Relaxation rate of a facilitated spin chain with additive rates

In equilibrium the sites of an infinite chain independently hold 0 or 1, with probabilities 1/3 and 2/3. Site i is redrawn at a rate equal to the number of the sets {i − 1}, {i + 1}, {i + 2} and {i + 3} that hold only 1's. Bound the generator's gap Δ.

All bounds are rounded outwards (lower ones down, upper ones up). The percentage width comes from the printed bounds.

Minus the generator is H = Σhᵢ, where hᵢ = g(1 − average over site i), and the rate g depends on the context, which is written with a dot for that site. A site with 111 on its right is always mobile, so that string can spread to free any site, and only constants are invariant.

On 2 free sites (in parentheses) between fixed ones, the slowest blocks of H are
0(00,01,10,11)001 (and 1 more with this spectrum): [[2,−2,0,0], [−1,3,0,−2], [0,0,4,−4], [0,−1,−2,3]]/3, characteristic polynomial x(3x − 4)(3x² − 8x + 3), eigenvalues 0, (4 − √7)/3, 4/3, (4 + √7)/3
0(00,01,10,11)010 (and 2 more with this spectrum): [[4,−2,−2,0], [−1,5,0,−4], [−1,0,5,−4], [0,−2,−2,4]]/3, eigenvalues 0, 4/3, 5/3, 3
0(00,01,10,11)011 (and 3 more with this spectrum): [[6,−4,−2,0], [−2,6,0,−4], [−1,0,7,−6], [0,−2,−3,5]]/3, characteristic polynomial x(9x³ − 72x² + 179x − 138), eigenvalues 0, 1.55, 2.51, 3.94
0(00,01,10,11)110 (and 2 more with this spectrum): [[8,−4,−4,0], [−2,8,0,−6], [−2,0,8,−6], [0,−3,−3,6]]/3, characteristic polynomial x(3x − 8)(3x² − 22x + 36), eigenvalues 0, (11 − √13)/3, 8/3, (11 + √13)/3
0(01,10,11)000: [[2,0,−2], [0,2,−2], [−1,−1,2]]/3, eigenvalues 0, 2/3, 4/3

On 3 free sites, the slowest blocks of H are
0(000,001,010,011,100,101,110,111)001: [[2,−2,0,0,0,0,0,0], [−1,5,0,−2,0,−2,0,0], [0,0,6,−4,0,0,−2,0], [0,−1,−2,7,0,0,0,−4], [0,0,0,0,4,−2,−2,0], [0,−1,0,0,−1,6,0,−4], [0,0,−1,0,−1,0,6,−4], [0,0,0,−2,0,−2,−2,6]]/3, eigenvalues 0, 0.498, 1.12, 1.50, 1.74, …
0(001,010,011,100,101,110,111)000: [[4,0,−2,0,−2,0,0], [0,4,−2,0,0,−2,0], [−1,−1,6,0,0,0,−4], [0,0,0,2,0,−2,0], [−1,0,0,0,5,0,−4], [0,−1,0,−1,0,4,−2], [0,0,−2,0,−2,−1,5]]/3, characteristic polynomial x(729x⁶ − 7290x⁵ + 28593x⁴ − 56268x³ + 58248x² − 29688x + 5668), eigenvalues 0, 0.459, 1.03, 1.37, 1.79, …
1(000,001,010,011,100,101,110,111)000: [[2,0,0,0,−2,0,0,0], [0,6,0,−2,0,−4,0,0], [0,0,6,−2,0,0,−4,0], [0,−1,−1,8,0,0,0,−6], [−1,0,0,0,3,0,−2,0], [0,−2,0,0,0,6,0,−4], [0,0,−2,0,−1,0,5,−2], [0,0,0,−3,0,−2,−1,6]]/3, eigenvalues 0, 0.297, 0.854, 1.40, 1.80, …

Upper bounds. A test function Σₓe^(ikx)uₓ gives Δ ≤ f/S, its Dirichlet form over its variance, per site. Below, [w] is 1 where the string w occurs and 0 elsewhere. For u = [000000] at k = 0, f sums probability × rate × |change|² over one direction of each move that contributes: 00000(1→0)001 4/19683 × 1/3 × 9; 00000(1→0)010 4/19683 × 1/3 × 4; 00000(1→0)011 8/19683 × 2/3 × 4; 00000(1→0)100 4/19683 × 1/3 × 1; 00000(1→0)101 8/19683 × 2/3 × 1; 00000(1→0)110 8/19683 × 2/3 × 1; 00000(1→0)111 16/19683 × 1 × 1; 10000(1→0)001 8/19683 × 1/3 × 4; 10000(1→0)010 8/19683 × 1/3 × 1; 10000(1→0)011 16/19683 × 2/3 × 1; 1000(1→0)001 8/6561 × 1/3 × 1; 1(1→0)00000 4/2187 × 1/3 × 1. S is the Fourier sum of the covariances at all distances, and both come from unrounded values. The best few distinct bounds from each length of string, with k the best multiple of π/2 or π/3 for each u:
u | mean | covariance at distance 0, 1, … | k | S | f | Δ ≤
[0] | 1/3 | 2/9 | 0 | 2/9 | 16/27 | 8/3
[00] | 1/9 | 8/81, 2/81 | 0 | 4/27 | 88/243 | 22/9
[01] | 2/9 | 14/81, −4/81 | π | 22/81 | 200/243 | 100/33
[000] | 1/27 | 26/729, 8/729, 2/729 | 0 | 46/729 | 332/2187 | 166/69
[101] | 4/27 | 92/729, −16/729, 8/729 | π | 140/729 | 1268/2187 | 317/105
[0000] | 1/81 | 80/6561, 26/6561, 8/6561, 2/6561 | 0 | 152/6561 | 332/6561 | 83/38
[00000] | 1/243 | 242/59049, 80/59049, 26/59049, 8/59049, … | 0 | 158/19683 | 332/19683 | 166/79
[000000] | 1/729 | 0.00137, 0.000455, 80/531441, 26/531441, … | 0 | 1444/531441 | 332/59049 | 747/361
Optimizing u on 2, 3, 7, 9 sites (2, 4, 64, 256 parameters, 0.5 s) gives Δ ≤ 2.30, 2.10, 1.57, 1.48 at k = 0.

Lower bounds. Let εₘ be the least nonzero level of m consecutive terms with the worst fixed boundary. Terms more than 3 apart commute, so their products are ≥ 0, and ‖h‖ ≤ 4. Squaring the block and adding its translates, as Knabe did, then gives Δ ≥ (mεₘ − 3² × 4)/(m − 3), which no length below makes positive. More flexibly, a semidefinite program makes Σᵢⱼhᵢhⱼ/(m − |i − j|) − γΣhᵢ/m + Y⊗1 − 1⊗Y ≥ 0 on the block, where Y acts on the excited states of m − 1 terms, within each class of strings that they connect. Over all translates Y cancels and only distant products are missing, so H² ≥ γH and Δ ≥ γ.
m | largest matrix | εₘ ≥ | that boundary | unknowns in Y | γ | seconds
4 | 16 | 0.2309 | 1…000 | 441 | 0.113 | 0.2
5 | 32 | 0.1957 | 1…000 | 1905 | 0.113 | 2
6 | 64 | 0.1746 | 1…000 | 7905 | 0.113 | 81
7 | 128 | 0.1608 | 1…000 | – | not run | 0.1
8 | 256 | 0.1513 | 1…000 | – | not run | 0.6

What mattered at m = 5. Each version of that inequality is limited by a worst block state (uncertified), whose products at distance 0, 1, … add up to about the best γ, in units of its energy. With Y = 0 it has 10, 28, 32, 22, 8% of its energy on successive terms, whereas Y forces equal shares.
version | % of its energy in the leading contexts | products by distance | γ
Y = 0 | 1·000: 96, 1·100: 3, 0·100: 1, the rest: <1 | 1.0314, −1.0814, 0.0501, 0.0013, ≈0 | 0.00139
no products beyond distance 3 | 1·000: 96, 1·100: 3, 0·100: 1, the rest: <1 | 1.029, −0.959, 0.042, 0.001 | 0.113
full | 1·000: 96, 1·100: 3, 0·100: 1, the rest: <1 | 1.028, −0.959, 0.042, 0.001, ≈0 | 0.113

So 0.113 ≤ Δ ≤ 1.48, a width of 92% of the upper bound.